A two-dimensional exciton on an ionized acceptor in a trap: a moment bootstrap for the energy, and which identities to add

Particles 1 and 2 move in the xy plane with masses 1 and 4 and charges −1 and 1, around a fixed particle 3 of charge −1. The distances of 1 and 2 from 3 are a and b, and from each other u. Throughout, ∇² stands for Σ∇ᵢ²/mᵢ and ∇f·∇g for Σ∇ᵢf·∇ᵢg/mᵢ, summed over the moving particles. Harmonic traps of frequencies 1 and 2.5 pull 1 and 2 towards 3. E is the ground-state energy. In units with ħ = 1, in which the Coulomb energy of unit charges at unit distance is 1,
  H = −∇²/2 + V, with V = 1/a − 1/b − 1/u + a²/2 + 25b²/2.
A large variational calculation gives E ≈ −6.75634 (computed). The task is to prove a lower bound without a basis set.

The configurations are |a − b| ≤ u ≤ a + b. The cosines of the triangle's angles at 1, 2 and 3 are c₁ = (a² + u² − b²)/(2au), c₂ = (b² + u² − a²)/(2bu) and c = (a² + b² − u²)/(2ab). The lowest state is unique and has no nodes, so it is a function of a, b and u. With Δ = ∇²,
  |∇a|² = 1, |∇b|² = 1/4, |∇u|² = 5/4, ∇a·∇b = 0, ∇a·∇u = c₁, ∇b·∇u = c₂/4, Δa = 1/a, Δb = 1/(4b), Δu = 5/(4u).

Let ψ be the lowest state, ⟨X⟩ the mean of X with weight |ψ|², and g = ∇ ln ψ. For any function f, ⟨f(H − E)⟩ = 0, which after integrating by parts reads
  ⟨f|g|²/2 + f(V − E) − Δf/4⟩ = 0.
For any vector field Y, integrating by parts gives
  ⟨Y·g + div Y/2⟩ = 0,
where div(h∇v) = ∇h·∇v + hΔv. Here Y and ∇f must stay bounded near the charges, have no jumps, and grow at most like a power, so that no boundary term is left. The bootstrap keeps a few of these identities, forgets that they come from a wave function, and allows any probability distribution of the configuration and of g that satisfies them. The bound is the lowest energy of any allowed distribution. An identity that this distribution already satisfies can't improve it alone. One that it violates may not either, if other distributions tie with it. To prove a bound, add the identities with multipliers, so that f and Y become sums, and κ multiplies the virial theorem, ⟨|g|²/2 − V′/2⟩ = 0, where V′ is the derivative of V with respect to a dilation, which multiplies each term by its degree in length. Completing the square in g gives
  ⟨f(V − E) − κV′/2 − Δf/4 + div Y/2 − |Y|²/(2(f + κ))⟩ ≤ 0, provided that f ≥ 0 and f + κ ≥ 0.
So if the function in these brackets is nowhere negative with E₀ in place of E, then (E − E₀)⟨f⟩ ≥ 0, and E ≥ E₀. “Proved” means that this was verified rigorously for all configurations by Bernstein subdivision. Proved bounds are rounded down, and the gaps and their percentages come from the bounds and E as printed. Limits are for ε → 0⁺, and a vanishing probability can still add to a mean that is large there. The distributions are rounded, so they meet even the kept identities only to within about 3% of their terms.

Each round scans a list of 31 simple identities for single additions, taking each f with its matching Y. It also looks for groups, by adding all the identities up to some degree and, if they gain, dropping the least useful in turn. It sets aside additions that gain too little, are numerically doubtful, or would bring more than 8 new identities or 20 in all. Of the rest it keeps the one with the largest estimate of ln(old gap/new gap)/(n + 1), even if another has a better bound. Here n is the number of identities added, and the gap is to the computed E. Any other additions shown are picked afterwards, and only if their bounds are worse and don't nearly tie. The tests on the distributions also come afterwards, and play no part in the choice.

Start with (1), (2), (3) and (4):
  (1) f = 1: ⟨|g|²⟩/2 + ⟨1/a⟩ − ⟨1/b⟩ − ⟨1/u⟩ + ⟨a²⟩/2 + 25⟨b²⟩/2 − E = 0.
  (2) Y = ∇a: ⟨∇a·g⟩ + ⟨1/a⟩/2 = 0.
  (3) Y = ∇b: ⟨∇b·g⟩ + ⟨1/b⟩/8 = 0.
  (4) Y = ∇u: ⟨∇u·g⟩ + 5⟨1/u⟩/8 = 0.
With f = 1 and Y = −0.7∇a + 8∇b + 1.6∇u, E ≥ −10.9 is proved, which leaves a gap of 4.1 to the computed E.
The allowed distribution with the lowest energy is about this one (computed), which no wave function has:
  probability 0.935 at a = 0.861, b = 0.049, u = 0.91 (in line on opposite sides of 3), with g = 0.7∇a − 8∇b − 1.6∇u
  probability 0.065 at a = 0.286, b = 0.301, u = 0.015 (in line on the same side of 3), with g = 0.7∇a − 8∇b − 1.6∇u

Round 1. Some of the candidate identities, tested on this distribution with E = −10.9:
  (5) Y = b∇b: ⟨b∇b·g⟩ + 1/4 = 0.
    Here the left side is −0.157 + 0.250 ≈ 0.093.
  (6) f = u: ⟨u|g|²⟩/2 − 5⟨1/u⟩/16 − 1 + ⟨u/a⟩ − ⟨u/b⟩ + ⟨a²u⟩/2 + 25⟨b²u⟩/2 − E⟨u⟩ = 0.
    Here the left side is 10.2 − 1.7 − 1.0 + 1.0 − 17.4 + 0.3 + 0.03 + 9.3 ≈ 0.7.
  (7) Y = u∇b: ⟨u∇b·g⟩ + ⟨u/b⟩/8 + ⟨c₂⟩/8 = 0.
    Here the left side is −2.04 + 2.17 + 0.13 ≈ 0.26.
  (8) Y = u∇u: ⟨u∇u·g⟩ + 5/4 = 0.
    Here the left side is −2.81 + 1.25 ≈ −1.56.
  (9) Y = a∇a: ⟨a∇a·g⟩ + 1 = 0.
    Here the left side is −0.68 + 1.00 ≈ 0.32.
  (10) Y = b∇u: ⟨b∇u·g⟩ + 5⟨b/u⟩/8 + ⟨c₂⟩/8 = 0.
    Here the left side is −0.243 + 0.847 + 0.125 ≈ 0.729.
Adding identities to those kept so far would give (computed):
  (5): E ≥ −10.7
  (6), (7), (8) and (9): E ≥ −8.0
  (10): E ≥ −10.7
Keep (6), (7), (8) and (9). Leaving one of them out would give, for example (computed):
  (6), (7) and (9) alone: E ≥ −8.6
  (6), (7) and (8) alone: E ≥ −9.0
With f = 1 + 1.83u and Y = (4.4a − 0.69)∇a + (8 + 15u)∇b + (2.62 − 1.6u)∇u, E ≥ −8.04 is proved, which leaves a gap of 1.3.
The allowed distribution with the lowest energy is about this one (computed), which no wave function has:
  probability 0.601 at a = 0.486, b = 0.045, u = 0.531 (in line on opposite sides of 3), with g = −0.73∇a − 8.1∇b − 0.9∇u
  probability 0.2 at a = 1.265, b = 0.125, u = 1.14 (in line on the same side of 3), with g = −1.6∇a − 8.13∇b − 0.26∇u
  probability 0.17 at a = 0.21, b = 0.262, u = 0.052 (in line on the same side of 3), with g = −0.21∇a − 8.02∇b − 2.3∇u
  probability 0.029 at a = 0.94, b = 0.89, u = 0.05 (in line on the same side of 3), with g = −3.16∇a − 8.02∇b − 2.3∇u
  probability 2.1ε² at a = ε + ε², b = ε², u = ε (both at 3, in line on the same side of 3), with g = 0.69∇a − 8∇b − 2.62∇u

Round 2. Some of the candidate identities, tested on this distribution with E = −8.04:
  (11) The virial theorem, from ⟨[H, G]⟩ = 0 for the generator G of dilations: ⟨|g|²⟩/2 + ⟨1/a⟩/2 − ⟨1/b⟩/2 − ⟨1/u⟩/2 − ⟨a²⟩/2 − 25⟨b²⟩/2 = 0.
    Here the left side is 12.0 + 1.1 − 8.9 − 2.6 − 0.2 − 0.5 ≈ 0.9.
  (12) Y = u²∇u: ⟨u²∇u·g⟩ + 15⟨u⟩/8 = 0.
    Here the left side is −0.63 + 1.05 ≈ 0.42.
  (13) Y = a∇b: ⟨a∇b·g⟩ + ⟨a/b⟩/8 = 0.
    Here the left side is −1.29 + 1.09 ≈ −0.20.
  (10) as above.
    Here the left side is −0.414 + 0.904 + 0.068 ≈ 0.558.
Adding identities to those kept so far would give (computed):
  (11): E ≥ −7.98
  (12): E ≥ −7.82
  (13): E ≥ −7.75
  (10): E ≥ −7.90
Keep (13). With f = 1 + 2.1u and Y = (4a − 0.8)∇a + (8 − 6a + 23u)∇b + (2.7 − 1.3u)∇u, E ≥ −7.77 is proved, which leaves a gap of 1.0.

Round 3. Some of the candidate identities:
  (14) Y = au∇u: ⟨au∇u·g⟩ + 5⟨a⟩/4 + ⟨uc₁⟩/2 = 0.
  (15) f = b: ⟨b|g|²⟩/2 − ⟨1/b⟩/16 − 1 + ⟨b/a⟩ − ⟨b/u⟩ + ⟨a²b⟩/2 + 25⟨b³⟩/2 − E⟨b⟩ = 0.
  (16) Y = b∇a: ⟨b∇a·g⟩ + ⟨b/a⟩/2 = 0.
  (17) Y = a∇u: ⟨a∇u·g⟩ + 5⟨a/u⟩/8 + ⟨c₁⟩/2 = 0.
Adding identities to those kept so far would give (computed):
  (14): E ≥ −7.49
  (5), (10), (15) and (16): E ≥ −7.57
  (17): no gain (meaning under about 1% of what is left to gain)
  (10): no gain
  (11): E ≥ −7.72
Keep (14). With f = 1 + 1.98u and Y = (4a − 0.78)∇a + (8 − 6a + 22u)∇b + (2.75 − 2.5u + 1.3au)∇u, E ≥ −7.51 is proved, which leaves a gap of 0.75.
The allowed distribution with the lowest energy is about this one (computed), which no wave function has:
  probability 0.456 at a = 0.574, b = 0.086, u = 0.642 (140° apart as seen from 3), with g = −0.67∇a − 8.22∇b − 0.72∇u
  probability 0.39 at a = 0.867, b = 0.046, u = 0.821 (in line on the same side of 3), with g = −∇a − 7.94∇b − 0.62∇u
  probability 0.12 at a = 0.157, b = 0.211, u = 0.054 (in line on the same side of 3), with g = 0.14∇a − 7.45∇b − 2.37∇u
  probability 0.034 at a = 2.15, b = 0.093, u = 2.243 (in line on opposite sides of 3), with g = −1.4∇a − 8.17∇b − 0.63∇u
  probability 2.1ε² at a = ε + ε², b = ε², u = ε (both at 3, in line on the same side of 3), with g = 0.78∇a − 8∇b − 2.75∇u

Round 4. Some of the candidate identities, tested on this distribution with E = −7.51:
  (10) as above.
    Here the left side is −0.263 + 0.346 + 0.017 ≈ 0.100.
  (18) f = a: ⟨a|g|²⟩/2 − ⟨1/a⟩/4 + 1 − ⟨a/b⟩ − ⟨a/u⟩ + ⟨a³⟩/2 + 25⟨ab²⟩/2 − E⟨a⟩ = 0.
    Here the left side is 6.6 − 0.5 + 1.0 − 11.3 − 1.2 + 0.3 + 0.05 + 5.2 ≈ 0.2.
  (5) as above.
    Here the left side is −0.188 + 0.250 ≈ 0.062.
  (15) as above.
    Here the left side is 0.98 − 1.05 − 1.00 + 0.25 − 0.55 + 0.02 + 0.02 + 0.64 ≈ −0.69.
  (16) as above.
    Here the left side is −0.026 + 0.126 ≈ 0.100.
Adding identities to those kept so far would give (computed):
  (10) and (18): E ≥ −7.24
  (5): E ≥ −7.46
  (5), (10), (15) and (16): E ≥ −7.31
Keep (10) and (18). Leaving one of them out would give, for example (computed):
  (10) alone: E ≥ −7.46
  (18) alone: no gain
With f = 1 + 2.4a + 0.51u and Y = (5.3a − 0.75)∇a + (8.1 + 16a + 7.3u)∇b + (1.86 + 4b − 2.74u + 1.5au)∇u, E ≥ −7.26 is proved, which leaves a gap of 0.50.

Round 5. Some of the candidate identities:
  (19) Y = bu∇u: ⟨bu∇u·g⟩ + 5⟨b⟩/4 + ⟨uc₂⟩/8 = 0.
  (20) Y = u∇a: ⟨u∇a·g⟩ + ⟨u/a⟩/2 + ⟨c₁⟩/2 = 0.
  (21) Y = u²∇a: ⟨u²∇a·g⟩ + ⟨u²/a⟩/2 + ⟨uc₁⟩ = 0.
  (22) Y = ab∇b: ⟨ab∇b·g⟩ + ⟨a⟩/4 = 0.
Adding identities to those kept so far would give (computed):
  (5), (15) and (16): E ≥ −7.16
  (5): E ≥ −7.19
  (19): E ≥ −7.23
  (11), (20), (21) and (22): E ≥ −7.08
  (11): E ≥ −7.22
Keep (11), (20), (21) and (22). Leaving one of them out would give, for example (computed):
  (11), (20) and (21) alone: E ≥ −7.16
  (20), (21) and (22) alone: E ≥ −7.13
With f = 1 + 1.5a + 2.462u, Y = (−1.46 + 9a − 4u + 2u²)∇a + (10.02 + 6a + 25.7u + 7ab)∇b + (3.235 + 2.8b − 2.5u + au)∇u and κ = 0.5, E ≥ −7.09 is proved, which leaves a gap of 0.33.
One more round was tried, but did not end in a better proved bound.

With 16 identities, the gap is 8.1% of the first one.